Sturmian bounds for H₆⁵⁺ as a piece of the triangular lattice

Nuclei 1–6, each of charge 1, are fixed in the xy plane at (0,1), (1,2), (3,0), (3,2), (4,1) and (5,2), with x in units of 0.6 and y in units of 0.6√3. An electron in ℝ³, at distances r₁, …, r₆ from them, has H = −½Δ − 1/r₁ − … − 1/r₆ in atomic units. We enclose its ground energy E.

Bounds are rounded outwards (lower ones down, upper ones up), and the ratios Mv/v up for E's lower bound and down for its upper one. Gaps and percentages of −E come from the printed bounds.

The point group is Cs, and no two sites are equivalent. The table gives the distances Rᵢⱼ, the potential of the other charges Zⱼ, and ⟨H⟩ (rounded up) in each nucleus's own 1s orbital. Distances, overlaps and matrices are shown rounded, but used unrounded.
site | to 1 | to 2 | to 3 | to 4 | to 5 | to 6 | Σ Zⱼ/Rᵢⱼ | 1s energy
1 | 0 | 1.2 | 2.08 | 2.08 | 2.4 | 3.17 | 2.53 | −2.80
2 | 1.2 | 0 | 2.4 | 1.2 | 2.08 | 2.4 | 2.98 | −3.10
3 | 2.08 | 2.4 | 0 | 2.08 | 1.2 | 2.4 | 2.63 | −2.89
4 | 2.08 | 1.2 | 2.08 | 0 | 1.2 | 1.2 | 3.46 | −3.41
5 | 2.4 | 2.08 | 1.2 | 1.2 | 0 | 1.2 | 3.40 | −3.36
6 | 3.17 | 2.4 | 2.4 | 1.2 | 1.2 | 0 | 2.81 | −2.95
Site 4 gives E ≤ −3.41, and merging all 6 units of charge gives E ≥ −18.

In the inner product of −½Δ + k²/2, k/rᵢ = Σₙ Pᵢₙ/n, where Pᵢₙ projects on the n² Sturmians of shell n about site i (hydrogen orbitals, all with exponent k). So H ≥ −k²/2 exactly when K = Σ ZᵢPᵢₙ/n is at most k (Birman–Schwinger). Past shell N, replacing 1/n by 1/(N+1) raises K and gives a lower bound on E, while replacing it by 0 gives an upper bound. As Σₙ Pᵢₙ = 1, either leaves a finite matrix.

For N = 1, K ≤ 3 + ½Σ ZᵢPᵢ₁, and that sum's nonzero eigenvalues are those of Mᵢⱼ = S(Rᵢⱼ)Zⱼ, with the overlap S(R) = (1+kR)e^(−kR). For a positive v, the top one lies between the least and greatest (Mv)ᵢ/vᵢ (Collatz–Wielandt). At k = 3.6, S(1.2) = 0.071, S(2.08) = 0.0048, S(2.4) = 0.0017 and the rest are under 0.0005. Here are M and a v:
M | 1 | 2 | 3 | 4 | 5 | 6 | v | Mv/v
1 | 1 | 0.071 | 0.005 | 0.005 | 0.002 | <0.001 | 1 | 1.171
2 | 0.071 | 1 | 0.002 | 0.071 | 0.005 | 0.002 | 2 | 1.153
3 | 0.005 | 0.002 | 1 | 0.005 | 0.071 | 0.002 | 2 | 1.120
4 | 0.005 | 0.071 | 0.005 | 1 | 0.071 | 0.071 | 3 | 1.194
5 | 0.002 | 0.005 | 0.071 | 0.071 | 1 | 0.071 | 3 | 1.193
6 | <0.001 | 0.002 | 0.002 | 0.071 | 0.071 | 1 | 3 | 1.144
So K ≤ 3 + 1.194/2 ≤ 3.6, and E ≥ −6.48.
For the upper bound, K ≥ Σ ZᵢPᵢ₁. At k = 1.9, S(1.2) = 0.335, S(2.08) = 0.095, S(2.4) = 0.058 and S(3.17) = 0.017. Here are M and a v:
M | 1 | 2 | 3 | 4 | 5 | 6 | v | Mv/v
1 | 1 | 0.335 | 0.095 | 0.095 | 0.058 | 0.017 | 5 | 1.918
2 | 0.335 | 1 | 0.058 | 0.335 | 0.095 | 0.058 | 7 | 1.971
3 | 0.095 | 0.058 | 1 | 0.095 | 0.335 | 0.058 | 6 | 1.943
4 | 0.095 | 0.335 | 0.095 | 1 | 0.335 | 0.335 | 10 | 1.943
5 | 0.058 | 0.095 | 0.335 | 0.335 | 1 | 0.335 | 10 | 1.901
6 | 0.017 | 0.058 | 0.058 | 0.335 | 0.335 | 1 | 8 | 1.943
So K reaches 1.901 ≥ 1.9, and E ≤ −1.805.

More shells, with k tuned, give these bounds in interval arithmetic. Only functions invariant under Cs are needed, as the ground state is positive.
N | functions | tail 6/(N+1) | lower | upper | gap/(−E) | time
1 | 6 | 3 | −6.44 | −1.83 | 116% | 30 ms
2 | 24 | 2 | −4.49 | −2.80 | 42% | 20 ms
3 | 60 | 3/2 | −4.11 | −3.50 | 15% | 30 ms
4 | 120 | 6/5 | −4.03 | −3.84 | 4.8% | 30 ms
6 | 336 | 6/7 | −4.001 | −3.965 | 0.90% | 90 ms
8 | 720 | 2/3 | −3.995 | −3.981 | 0.35% | 0.4 s
11 | 1716 | 1/2 | −3.9916 | −3.9861 | 0.14% | 2.3 s
From N = 6 to 11 the gap falls like N^−3.1. The upper bound passes site 4's −3.41 by N = 3. An uncertified Ritz calculation in 294 Gaussians gives −3.9895.

A cut only misprices the weight beyond it. Here, uncertified, are the N = 11 trial state's weights ⟨Pᵢₙ⟩ in percent, the Gaussians' ⟨1/rᵢ⟩ = −∂E/∂Zᵢ, and the same derivative of the N = 2 lower bound.
site | n=1 | 2 | 3 | 4 | 5 | 6 | n>6 | ⟨1/rᵢ⟩ | at N=2
1 | 3.1 | 11.3 | 25.4 | 30.5 | 18.3 | 5.8 | 5.6 | 0.537 | 0.819
2 | 12.1 | 25.1 | 31.9 | 21.0 | 6.2 | 1.5 | 2.2 | 0.754 | 0.974
3 | 6.5 | 20.0 | 34.3 | 26.3 | 8.1 | 2.0 | 2.8 | 0.656 | 0.891
4 | 40.2 | 39.0 | 16.5 | 2.5 | 0.9 | 0.3 | 0.6 | 1.18 | 1.47
5 | 34.1 | 38.2 | 20.2 | 4.7 | 1.5 | 0.4 | 0.9 | 1.10 | 1.42
6 | 13.8 | 31.9 | 34.6 | 14.1 | 2.9 | 1.0 | 1.7 | 0.817 | 1.20
So ⟨−½Δ⟩ ≈ −3.989 + 0.537 + 0.754 + 0.656 + 1.18 + 1.10 + 0.817 ≈ 1.1. Cutting only some sites from 8 shells to 2 drops the lower bound from −3.995 to −4.145 for {1} (3.8% of −E), −4.084 for {3} (2.2%), −4.066 for {2} (1.8%), −4.041 for {6} (1.2%), −4.014 for {5} (0.48%) and −4.007 for {4} (0.30%).

Changing the charge of {5}, at N = 8:
charge | E
0.25 | [−3.306, −3.293]
0.5 | [−3.510, −3.497]
0.75 | [−3.737, −3.724]
1 | [−3.995, −3.981]
1.25 | [−4.292, −4.274]
1.5 | [−4.637, −4.610]
E is concave in it, with slope −⟨1/r₅⟩. So the chords from 1 to 0.75 and 1.25 prove 0.97 ≤ ⟨1/r₅⟩ ≤ 1.25.